How much frustration a ferromagnet on a partly triangle-decorated prismatic pentagonal lattice survives, J = (−1, −1, J₃, −1)

Spins 1/2 sit on the infinite prismatic pentagonal lattice with an extra site joined to both ends of each bond of one kind. Its 2D cell has four sites (A, B1, B2, C), and B2(−1,0) is B2 shifted by (−1,0) cells. Each cell's seven bonds form four symmetry classes:
class 1, J₁ = −1: B1–B2, B1–B2(−1,0) (original bonds, making chains)
class 2, J₂ = −1: A–B1, A–B2(0,−1) (original bonds, making three-site paths)
class 3, J₃ > 0: A–A(1,0) (original bonds, making chains)
class 4, J₄ = −1: A–C, A–C(1,0) (making chains)
H = Σ J Sᵢ·Sⱼ counts each bond once, with ħ = 1. Bound J₃*, the largest J₃ at which the fully polarized state is a ground state.

Bounds are rounded outwards (lower ones down, upper ones up), and a tiny safety margin can shift even round values. Gaps come from the printed bounds.

Let p₁, p₂, p₃, p₄ average the singlet projector Π = 1/4 − S·S by class. A cell's energy exceeds the polarized state's by 2p₁ + 2p₂ − J₃p₃ + 2p₄. Three spins obey aΠ₁₂ + bΠ₂₃ ≥ Π₁₃/(1/a + 1/b) for a, b > 0, like conductances in series. The path A–C(1,0)–A(1,0) spans a class-3 bond. Sharing each ferromagnetic coupling among that path's symmetry copies gives 1 to each of its two class-4 bonds. So J₃* ≥ 1/(2 × 1) = 1/2.

To test a magnon, tilt the spins by small angles proportional to u = 3, 1, 1, 0 on A, B1, B2, C, changing sign with each step along the first axis. A bond's Π is then proportional to (Δu)², and by class Σ(Δu)² is 4, 2 × 2² = 8, 36 and 2 × 3² = 18. So J₃* ≤ (4 + 8 + 18)/36 = 5/6 < 0.834.

This optimized state lies below the polarized one for J₃ over its entry, by interval arithmetic.
state | J₃* ≤
one magnon, with Bloch phases (151°, 75°) per cell | 0.821
A search for compact bound states of two, three or four magnons found none that beats one magnon.

Spread the coefficients of 2p₁ + 2p₂ − J₃p₃ + 2p₄ over a cluster to make an operator W, perhaps with added terms whose weights cancel over equivalent places. If W ≥ 0, then summing its symmetry copies shows that no state lies below the polarized one, so J₃* ≥ J₃. Here are two of 38 clusters tried with tuned weights, each the best trade-off of bound and simplicity in its size range:
I, a pentagon with three of its ten neighbours: A, B1, B2, B1(1,0), A(1,0), C(1,0), B2(0,−1), B2(1,−1)
II, a pentagon with five of its ten neighbours: A, B1, B2, B1(1,0), A(1,0), C(1,0), B2(1,0), B2(−1,0), B2(0,−1), B2(1,−1)
The table has the best J₃ at which a search by Newton's method certified each, to 0.001, with the number of free weights in brackets.
cluster | sites | equal weights | tuned weights | added pair terms | added four-site terms | gap relative to 0.821 | seconds
I | 8 | 0.666 | 0.749 (1) | 0.749 (4) | 0.749 (28) | 8.8% | 0.8
II | 10 | 0.624 | 0.749 (2) | 0.819 (8) | 0.819 (38) | 0.24% | 1

At J₃ = 0.74, number the sites of I from 1 to 8 and share out these weights evenly:
Π, class 1, total 2: 2 over 2–3, 3–4
Π, class 2, total 2: 1.97 over 1–2, 4–5; 0.03 over 1–7, 5–8
Π, class 3, total −0.74: −0.74 over 1–5
Π, class 4, total 2: 2 over 1–6, 5–6
Interval Cholesky factorization proves W ≥ 0.0028 outside the polarized multiplet, where it vanishes, so J₃* ≥ 0.74. The table's 0.749 comes from a separate certificate at that J₃, with the weights tuned to seven decimals.

The best lower bound is the table's entry for II with added pair terms, whose certificate isn't printed. So 0.819 ≤ J₃* ≤ 0.821. The two sides are only 0.002 apart.